Testing a local energy checked on a grid for a quartic single well

(a) A particle on the line has H = −d²/dx² + V with V = x⁴ − 4x (ħ²/2m = 1). E₀ is its lowest energy. Let C be the least value of Hξ/ξ at x = −1, 0 and 1, where ξ > 0 has −ξ′/ξ = 2x² − 3/4. Prove or refute the claim E₀ ≥ C.
(b) As in (a), with V = 9x⁴ − 4x and −ξ′/ξ = 3x − 2/3.

Bounds are rounded outwards (lower ones down, upper ones up), and in the proof C is rounded towards E₀. Gaps and percentages come from the rounded numbers as printed.

(a) The local energy is x⁴ − 4x + 4x − (4x⁴ − 3x² + 9/16) = −3x⁴ + 3x² − 9/16, with the values
  x = −1: −3 + 3 − 9/16 = −9/16
  x = 0: −9/16
  x = 1: −3 + 3 − 9/16 = −9/16
so C = −9/16 > −0.563. But at x = 3 it is −243 + 27 − 9/16 = −3465/16, which is lower, so Barta's inequality with ξ does not give C.

Take ψ = φ = e^(−(x − 3/4)²), so that ψ′/φ = 3/2 − 2x. Averaging over the normalized φ², x is Gaussian with mean 3/4 and variance 1/4, so ⟨x⟩ = 3/4, ⟨x²⟩ = 13/16 and ⟨x⁴⟩ = 345/256. Then
  kinetic = ⟨4x² − 6x + 9/4⟩ = 13/4 − 9/2 + 9/4 = 1
  potential = ⟨x⁴ − 4x⟩ = 345/256 − 3 = −423/256
and E₀ ≤ 1 − 423/256 = −167/256 < −0.652. That is less than C, so the claim is false.

A valid lower bound. For real W(x), integrating ‖ψ′ + Wψ‖² by parts gives H = A†A + U, with A = d/dx + W and U = V + W′ − W². As A†A ≥ 0, E₀ ≥ inf U, and a number lies under U if the difference can be written with no negative term. With W = kx² + bx + a, U = (1 − k²)x⁴ − 2bkx³ − (2ak + b²)x² + (−2ab + 2k − 4)x + b − a², and inf U is largest near a = −1.25, b = 0.830 and k = 0.762. For W = 3x²/4 + 5x/6 − 5/4,
  W′ = 3x/2 + 5/6 and W² = 9x⁴/16 + 5x³/4 − 85x²/72 − 25x/12 + 25/16
  U = 7x⁴/16 − 5x³/4 + 85x²/72 − 5x/12 − 35/48
  U + 953/1200 = (x − 6/5)²[(7/16)(x − 8/35)² + 29/2100] + (61/1800)(x − 3/5)² ≥ 0
so E₀ ≥ −953/1200 > −0.795.

So −0.795 ≤ E₀ ≤ −0.652, a gap of 6.2% of the zero-point energy (2.29). Numerically (uncertified) E₀ ≈ −0.7135. On the same scale the lower bound misses it by 3.6%, and the upper by 2.7%. C = −0.5625 lies above the numerical E₀ by 6.6% of that scale.

(b) The local energy is 9x⁴ − 4x + 3 − (9x² − 4x + 4/9) = 9x⁴ − 9x² + 23/9, with the values
  x = −1: 9 − 9 + 23/9 = 23/9
  x = 0: 23/9
  x = 1: 9 − 9 + 23/9 = 23/9
so C = 23/9 > 2.55. But at x = 1/2 it is 9/16 − 9/4 + 23/9 = 125/144, which is lower, so Barta's inequality with ξ does not give C.

Take ψ = φ = e^(−3(x − 1/4)²/2), so that ψ′/φ = 3/4 − 3x. Averaging over the normalized φ², x is Gaussian with mean 1/4 and variance 1/6, so ⟨x⟩ = 1/4, ⟨x²⟩ = 11/48 and ⟨x⁴⟩ = 115/768. Then
  kinetic = ⟨9x² − 9x/2 + 9/16⟩ = 33/16 − 9/8 + 9/16 = 3/2
  potential = ⟨9x⁴ − 4x⟩ = 345/256 − 1 = 89/256
and E₀ ≤ 3/2 + 89/256 = 473/256 < 1.85. That is less than C, so the claim is false.

A valid lower bound. With W = kx² + bx + a, U = (9 − k²)x⁴ − 2bkx³ − (2ak + b²)x² + (−2ab + 2k − 4)x + b − a², and inf U is largest near a = −0.622, b = 1.89 and k = 1.28. For W = 3x²/2 + 3x/2 − 1/2,
  W′ = 3x + 3/2 and W² = 9x⁴/4 + 9x³/2 + 3x²/4 − 3x/2 + 1/4
  U = 27x⁴/4 − 9x³/2 − 3x²/4 + x/2 + 5/4
  U − 9/8 = 27x⁴/4 − 9x³/2 − 3x²/4 + x/2 + 1/8 = (27/4)(x² − x/3 − 1/8)² + (3/16)(x − 1/6)² + 11/768 ≥ 0
so E₀ ≥ 9/8 > 1.12.

So 1.12 ≤ E₀ ≤ 1.85, a gap of 23% of the zero-point energy (3.17). Numerically (uncertified) E₀ ≈ 1.731. On the same scale the lower bound misses it by 19%, and the upper by 3.8%. C ≈ 2.556 lies above the numerical E₀ by 26% of that scale.